Stark shift of singlet SiF₂ at 100 kV/cm

Treat singlet SiF₂ as a rigid rotor with principal axes a, b and c, ignoring nuclear spin. Its calculated dipole (B3LYP/def2-TZVPPD) is 1.24 D along the b axis. With no angular momentum about the field, a state is a function of the field's direction n = (x, y, z) in the frame (a, b, c). In GHz, with its rounded rotational constants, a coupling of 0.5034 per D·kV/cm and L = −i n×∇ on the unit sphere,

H = 29.8 L_x² + 8.65 L_y² + 6.71 L_z² − 62.4y.

Bound its lowest eigenvalue E, and how well 100 kV/cm orients the dipole. All claims are about this model, not about experiment.

Bounds, including derived ones and any figure marked "at least", are rounded outwards (lower ones down, upper ones up). Gaps and percentages come from the printed bounds.

The field term alone gives E ≥ −62.4. To use the kinetic energy, take Barta's bound E ≥ min Hψ/ψ with ψ = exp(k·n). The linear part of this local energy is (36.51k_y − 62.4)y, when k_x = k_z = 0, and the rest is −29.8(n×k)_x² − 8.65(n×k)_y² − 6.71(n×k)_z². Cancelling the linear part, with k ≈ (0, 1.71, 0), proves E ≥ −87.1, worse than before. The better choice k = (0, 0.9, 0) has

Hψ/ψ ≈ −29.541y − 5.435x² − 24.138z².

Add 24.14(x² + y² + z² − 1), which is zero, and complete the squares:

18.7x² + 24.14(y − 0.6119)² + 0.002z² − 33.178.

Done in exact fractions, this gives E ≥ −33.18.

From above, k = (0, 1.2, 0) has |⟨n⟩| = coth 2|k| − 1/(2|k|) = 0.599929, with |k| = 1.20000, and energy (0.599929/1.20000)(18.255·1.2² − 62.4·1.2). Hence E ≤ −24.29.

For a convergent ladder, keep the spherical harmonics up to J, and within the rest replace the field term by its minimum, −62.4. That lowers H and leaves only shell J + 1 coupled; higher shells lie above 6.71(J + 2)(J + 3) − 62.4. At J = 0 the coupled levels solve E = −62.4²/[3(−25.89 − E)], the rest of shell 1 lies at −47.04 and −23.95, and the bound is the least of all these.

J | lower | Ritz (upper) | gap/|E| | time
0 | −52 | 0 | 209% | 8 ms
1 | −31.5 | −22.1 | 38% | 5 ms
2 | −25.08 | −24.75 | 1.3% | 7 ms
3 | −24.9320 | −24.9239 | 0.032% | 6 ms
4 | −24.92948 | −24.92935 | 0.00052% | 9 ms
5 | −24.929446 | −24.929444 | 8.0×10⁻⁶% | 10 ms

So the exponentials miss E by 33% from below and 2.6% from above, and the ladder passes them at J = 1 and J = 2. Second-order perturbation theory, −(62.4²/36.51)/3 = −35.5, is too low by at least 10. Harmonic libration about the field, with quanta 28.94 and 60.98, gives half their sum less 62.4, or −17.44, too high by at least 7.4.

E is concave in the field, and its slope against the relative field is −62.4⟨cos⟩, for the angle between dipole and field. At 99 and 101 kV/cm it is at least −24.5416 and −25.3187, against at most −24.9294 midway. So (−24.5416 + 24.9294)/0.01 ≤ 62.4⟨cos⟩ ≤ (−24.9294 + 25.3187)/0.01, and for singlet SiF₂ ⟨cos⟩ lies in [0.6214, 0.6239]. The next eigenvalue of this H, 15.36 above E without a field, lies in [1.511318, 1.511337] by the last row's matrices, which is 26.4407 to 26.4408 above it.

Gaps and ratios use the printed bounds unless stated. Intermediate decimals and uncertified values are each rounded from full precision. The comparisons with E use the table's best bounds, which are tighter than the worked exponentials'.